A rational local energy for a quartic potential in two dimensions

(a) A particle in two dimensions has H = −∇² + V with V = r⁴/2 − 2r² − 4r (ħ²/2m = 1). E₀ is its lowest energy with angular momentum ℓ = 2. Bound E₀ by Barta's inequality, with a polynomial factor in the positive function, and by a trial state.
(b) As in (a), with V = 2r⁴ − 2r² − 4r.
(c) As in (a), with V = 9r⁴ − 2r² − 4r.

Bounds are rounded outwards (lower ones down, upper ones up). Gaps and percentages come from the rounded numbers as printed.

(a) Writing ψ = r²e^(2iθ)f(r) makes f a radial function in 6 dimensions, with ∇²f = f″ + 5f′/r and weight r⁵.

If f > 0 and U = Hf/f, the energy of any gf is ∫f²(g′² + Ug²) with the same weight, so E₀ ≥ inf U.

Take f = φ = e^(−r). Then
  f′/φ = −1
  ∇²f/φ = 1 − 5/r
  U = r⁴/2 − 2r² − 4r − 1 + 5/r
  r(U + 7) = r⁵/2 − 2r³ − 4r² + 6r + 5 = (r − 15/8)²(r³/2 + 15r²/8 + 2176r/675 + 64/45) + 4297r³/86400 + 115r²/1536 ≥ 0
so E₀ ≥ −7.

Take f = (1 − 2r + 7r²/4)φ with φ = e^(−5r/2). It is positive, as 7r²/4 − 2r + 1 = (r − 1)² + 3r²/4. Then
  f′/φ = −35r²/8 + 17r/2 − 9/2
  ∇²f/φ = 175r²/16 − 415r/8 + 249/4 − 45/(2r)
  U = (7r⁶/8 − r⁵ − 3r⁴ − 3r³ − 79r²/16 + 383r/8 − 249/4 + 45/(2r))/(1 − 2r + 7r²/4)
  r(7r² − 8r + 4)(U + 6) = 7r⁷/2 − 4r⁶ − 12r⁵ − 12r⁴ + 89r³/4 + 287r²/2 − 225r + 90 = (r − 4/5)²[(r − 19/10)²(7r³/2 + 149r²/10 + 6461r/200 + 17629/500) + 2(r − 11/12)² + 721r/60000 + 19021/90000] + (r − 5/2)² + 1972r/15625 + 337219/312500 ≥ 0
so E₀ ≥ −6.

Upper bound. The mean energy of any trial state is at least E₀. The state f = e^(−a²r²/2) has ⟨rⁿ⁺²⟩/⟨rⁿ⟩ = (n + 6)/(2a²) and ⟨r⟩ = 15√π/(16a), and kinetic energy 3a². So ⟨H⟩ = 3a² + 6/a⁴ − 6/a² − 15√π/(4a), which has a minimum near a = 0.992, and a = 1 gives E₀ ≤ 3 + 6 − 6 − 15√π/4 = 3 − 15√π/4 < −3.64.

A more flexible state does better. Take f = (1 − r/4)φ with φ = r⁷ e^(−5r), so that f′/φ = 5r/4 − 7 + 7/r. Averaging over the normalized φ², ⟨rⁿ⁺¹⟩/⟨rⁿ⟩ = (n + 20)/10, so ⟨1/r²⟩ = 50/171, ⟨1/r⟩ = 10/19, ⟨r⟩ = 2, ⟨r²⟩ = 21/5, ⟨r³⟩ = 231/25, ⟨r⁴⟩ = 5313/250, ⟨r⁵⟩ = 31878/625 and ⟨r⁶⟩ = 15939/125. Then
  norm = ⟨r²/16 − r/2 + 1⟩ = 21/80 − 1 + 1 = 21/80
  kinetic = ⟨25r²/16 − 35r/2 + 133/2 − 98/r + 49/r²⟩ = 105/16 − 35 + 133/2 − 980/19 + 2450/171 = 2219/2736
  potential = ⟨r⁶/32 − r⁵/4 + 3r⁴/8 + 3r³/4 − 4r⟩ = 15939/4000 − 15939/1250 + 15939/2000 + 693/100 − 8 = −37339/20000
and E₀ ≤ (2219/2736 − 37339/20000)/(21/80) < −4.02.

So −6.00 ≤ E₀ ≤ −4.02, a gap of 47% of the height above the bottom of the well (4.23). Numerically (uncertified) E₀ ≈ −4.204. On the same scale the lower bounds −7.00 and −6.00 miss it by 66% and 42%, and the upper bounds −3.64 and −4.02 by 13% and 4.3%.

(b) Take f = φ = e^(−2r). Then
  f′/φ = −2
  ∇²f/φ = 4 − 10/r
  U = 2r⁴ − 2r² − 4r − 4 + 10/r
  r(U − 1/2) = 2r⁵ − 2r³ − 4r² − 9r/2 + 10 = (r − 5/4)²(2r³ + 5r² + 184r/25 + 32/5) + 3r³/200 + 3r²/16 ≥ 0
so E₀ ≥ 1/2 = 0.5.

Take f = (1 − 3r + 5r²)φ with φ = e^(−4r). It is positive, as 5r² − 3r + 1 = 5(r − 3/10)² + 11/20. Then
  f′/φ = −20r² + 22r − 7
  ∇²f/φ = 80r² − 228r + 160 − 35/r
  U = (10r⁶ − 6r⁵ − 8r⁴ − 14r³ − 70r² + 224r − 160 + 35/r)/(1 − 3r + 5r²)
  r(5r² − 3r + 1)(U − 2) = 10r⁷ − 6r⁶ − 8r⁵ − 14r⁴ − 80r³ + 230r² − 162r + 35 = (r − 1/2)²[(r − 4/3)²(10r³ + 92r²/3 + 115r/2 + 19077/256) + (19321/6912)(r − 84/139)²] + 2(r − 113/128)² + 543/8192 ≥ 0
so E₀ ≥ 2.

Upper bound. The state f = e^(−a²r²/2) has ⟨rⁿ⁺²⟩/⟨rⁿ⟩ = (n + 6)/(2a²) and ⟨r⟩ = 15√π/(16a), and kinetic energy 3a². So ⟨H⟩ = 3a² + 24/a⁴ − 6/a² − 15√π/(4a), which has a minimum near a = 1.43, and a = 3/2 gives E₀ ≤ 27/4 + 128/27 − 8/3 − 5√π/2 = 953/108 − 5√π/2 < 4.40.

So 2.00 ≤ E₀ ≤ 4.40, a gap of 30% of the height above the bottom of the well (8.02). Numerically (uncertified) E₀ ≈ 4.023. On the same scale the lower bounds 0.50 and 2.00 miss it by 44% and 25%, and the upper by 4.7%.

(c) Take f = φ = e^(−2r). Then
  f′/φ = −2
  ∇²f/φ = 4 − 10/r
  U = 9r⁴ − 2r² − 4r − 4 + 10/r
  r(U − 15/2) = 9r⁵ − 2r³ − 4r² − 23r/2 + 10 = (r − 5/6)²(9r³ + 15r² + 67r/4 + 23/2) + 2(r − 1)² + 5r/144 + 1/72 ≥ 0
so E₀ ≥ 15/2 = 7.5.

Take f = (1 − 11r/3 + 22r²/3)φ with φ = e^(−17r/3). It is positive, as 22r²/3 − 11r/3 + 1 = (22/3)(r − 1/4)² + 13/24. Then
  f′/φ = −374r²/9 + 319r/9 − 28/3
  ∇²f/φ = 6358r²/27 − 13277r/27 + 2390/9 − 140/(3r)
  U = (66r⁶ − 33r⁵ − 17r⁴/3 − 22r³ − 6016r²/27 + 13169r/27 − 2390/9 + 140/(3r))/(1 − 11r/3 + 22r²/3)
  r(22r² − 11r + 3)(U − 21/2) = 198r⁷ − 99r⁶ − 17r⁵ − 66r⁴ − 8095r³/9 + 28417r²/18 − 4969r/6 + 140 = (r − 5/12)²[r(r − 1)²(198r² + 462r + 5837/8) + (14765/16)(r − 11/12)² + 107r/1152 + 86209/6912] + 2(r − 5/4)² + 8137r/18432 + 5495/62208 ≥ 0
so E₀ ≥ 21/2 = 10.5.

Upper bound. The state f = e^(−a²r²/2) has ⟨rⁿ⁺²⟩/⟨rⁿ⟩ = (n + 6)/(2a²) and ⟨r⟩ = 15√π/(16a), and kinetic energy 3a². So ⟨H⟩ = 3a² + 108/a⁴ − 6/a² − 15√π/(4a), which has a minimum near a = 1.96, and a = 2 gives E₀ ≤ 12 + 27/4 − 3/2 − 15√π/8 = 69/4 − 15√π/8 < 13.93.

So 10.50 ≤ E₀ ≤ 13.93, a gap of 22% of the height above the bottom of the well (15.6). Numerically (uncertified) E₀ ≈ 13.648. On the same scale the lower bounds 7.50 and 10.50 miss it by 39% and 20%, and the upper by 1.8%.